A two-dimensional donor in a disc with a magnetic field and a Robin wall: local-energy bounds

In effective atomic units, H = ½(−i∇ + A)² − 2/r acts in the 2D continuum region r < 4, with ∂ψ/∂r = −0.25ψ at r = 4. The vector potential A_φ = 0.25r describes a uniform field B = 0.5. States go as e^(imφ). Bound E, the lowest level with m = −1, from both sides. Levels are counted within that sector.

Bounds are rounded outwards (lower ones down, upper ones up). Gaps come from the printed numbers.

Here ½(m/r + A_φ)² = 0.5/r² − 0.25 + 0.03125r².

Put r = 4x and write the radial function as r f(x). On 0 < x < 1,
  Hf = [−x f″ − 3f′ − (16 + 8x − 16x³)f]/(32x).
The boundary condition is f′(1) = −2f(1). If f > 0 inside, E lies between the extremes of the local energy e = Hf/f (Barta). For e to stay finite, f needs f′(0) = −(16/3)f(0) (the cusp).

For f = a₀ + a₁x + a₂x² that means 16a₀ + 3a₁ = 0 and 2a₀ + 3a₁ + 4a₂ = 0, so f = 6 − 32x + 21x². It has a zero between 0 and 1/2, since f(1/2) = −19/4, and gives no bound.

Degree 7 allows:
  f = 204 − 1088x + 2758x² − 4268x³ + 4275x⁴ − 2712x⁵ + 990x⁶ − 158x⁷,
  f′ = −1088 + 5516x − 12804x² + 17100x³ − 13560x⁴ + 5940x⁵ − 1106x⁶,
  f″ = 5516 − 25608x + 51300x² − 54240x³ + 29700x⁴ − 6636x⁵,
  32x·Hf = −6288x + 28596x² − 53112x³ + 43256x⁴ + 5800x⁵ − 52478x⁶ + 63008x⁷ − 42128x⁸ + 15840x⁹ − 2528x¹⁰,
  e = (−3144 + 14298x − 26556x² + 21628x³ + 2900x⁴ − 26239x⁵ + 31504x⁶ − 21064x⁷ + 7920x⁸ − 1264x⁹)/(3264 − 17408x + 44128x² − 68288x³ + 68400x⁴ − 43392x⁵ + 15840x⁶ − 2528x⁷).
Expand both polynomials in x^j(1 − x)^(9 − j):
j | numerator | denominator | ratio
0 | −3144 | 3264 | −0.963
1 | −13998 | 11968 | −1.170
2 | −25356 | 22368 | −1.134
3 | −28016 | 27360 | −1.024
4 | −20464 | 21776 | −0.940
5 | −12063 | 11472 | −1.052
6 | −4760 | 4320 | −1.102
7 | −1082 | 1088 | −0.994
8 | −188 | 176 | −1.068
9 | −17 | 16 | −1.063
The denominators are positive, so f has no other zero and e is a weighted mean of the ratios. Rows 1 and 4, rounded outwards, prove −1.170 ≤ E ≤ −0.939. Subdivision sharpens that to −1.085 ≤ E ≤ −0.963, with e least near x = 0.30.

Degree 8 does better:
  f = 210 − 1120x + 2899x² − 4807x³ + 5569x⁴ − 4535x⁵ + 2474x⁶ − 808x⁷ + 119x⁸,
  f′ = −1120 + 5798x − 14421x² + 22276x³ − 22675x⁴ + 14844x⁵ − 5656x⁶ + 952x⁷,
  f″ = 5798 − 28842x + 66828x² − 90700x³ + 74220x⁴ − 33936x⁵ + 6664x⁶,
  32x·Hf = −6952x + 34681x² − 76576x³ + 90157x⁴ − 44360x⁵ − 29312x⁶ + 72720x⁷ − 68000x⁸ + 38632x⁹ − 12928x¹⁰ + 1904x¹¹,
  e = (−6952 + 34681x − 76576x² + 90157x³ − 44360x⁴ − 29312x⁵ + 72720x⁶ − 68000x⁷ + 38632x⁸ − 12928x⁹ + 1904x¹⁰)/(6720 − 35840x + 92768x² − 153824x³ + 178208x⁴ − 145120x⁵ + 79168x⁶ − 25856x⁷ + 3808x⁸).
Expand both polynomials in x^j(1 − x)^(10 − j):
j | numerator | denominator | ratio
0 | −6952 | 6720 | −1.0345
1 | −34839 | 31360 | −1.1109
2 | −77287 | 72608 | −1.0644
3 | −108175 | 104480 | −1.0354
4 | −104105 | 99584 | −1.0454
5 | −72529 | 66432 | −1.0918
6 | −34179 | 31968 | −1.0692
7 | −11237 | 10784 | −1.0420
8 | −2723 | 2528 | −1.0771
9 | −404 | 384 | −1.0521
10 | −34 | 32 | −1.0625
Rows 1 and 0, rounded outwards, prove −1.1110 ≤ E ≤ −1.0345. Subdivision sharpens that to −1.0699 ≤ E ≤ −1.0345, with e least near x = 0.22.

The next level in the sector is Δ ≈ 0.823 higher. Polynomials fitted to flatten e about a numerical solution's energy, checked exactly, give:
degree | lower | upper | gap/Δ | seconds
4 | no bound | no bound | – | 0.003
6 | −1.14 | −0.95 | 0.23 | 0.009
8 | −1.0693 | −1.0603 | 0.011 | 0.01
10 | −1.06505 | −1.06477 | 3.4e-4 | 0.02
13 | −1.06491241 | −1.06491143 | 1.2e-6 | 0.03
16 | −1.0649119263 | −1.0649119240 | 2.8e-9 | 0.04

At E ≈ −1.065 the eigenfunction's series begins 1 − 5.33x + 13.9x² − 24.1x³ + 31.9x⁴ − 35.0x⁵, and f/210 begins 1 − 5.33x + 13.8x² − 22.9x³ + 26.5x⁴ − 21.6x⁵. The printed f of degree 8 has ⟨r⟩ ≈ 1.399, against 1.396 for the eigenfunction (both uncertified). Its bounds are 0.043 Δ apart, while its mean energy is only 7.0e-6 Δ above E (from unrounded values).

Local-energy bounds on the same level with ∂ψ/∂r = −σψ at r = 4:
σ | lower | upper
0 | −1.06705 | −1.06704
0.2 | −1.06528 | −1.06527
2 | −1.05964 | −1.05963
∞ (ψ = 0) | −1.05561 | −1.05560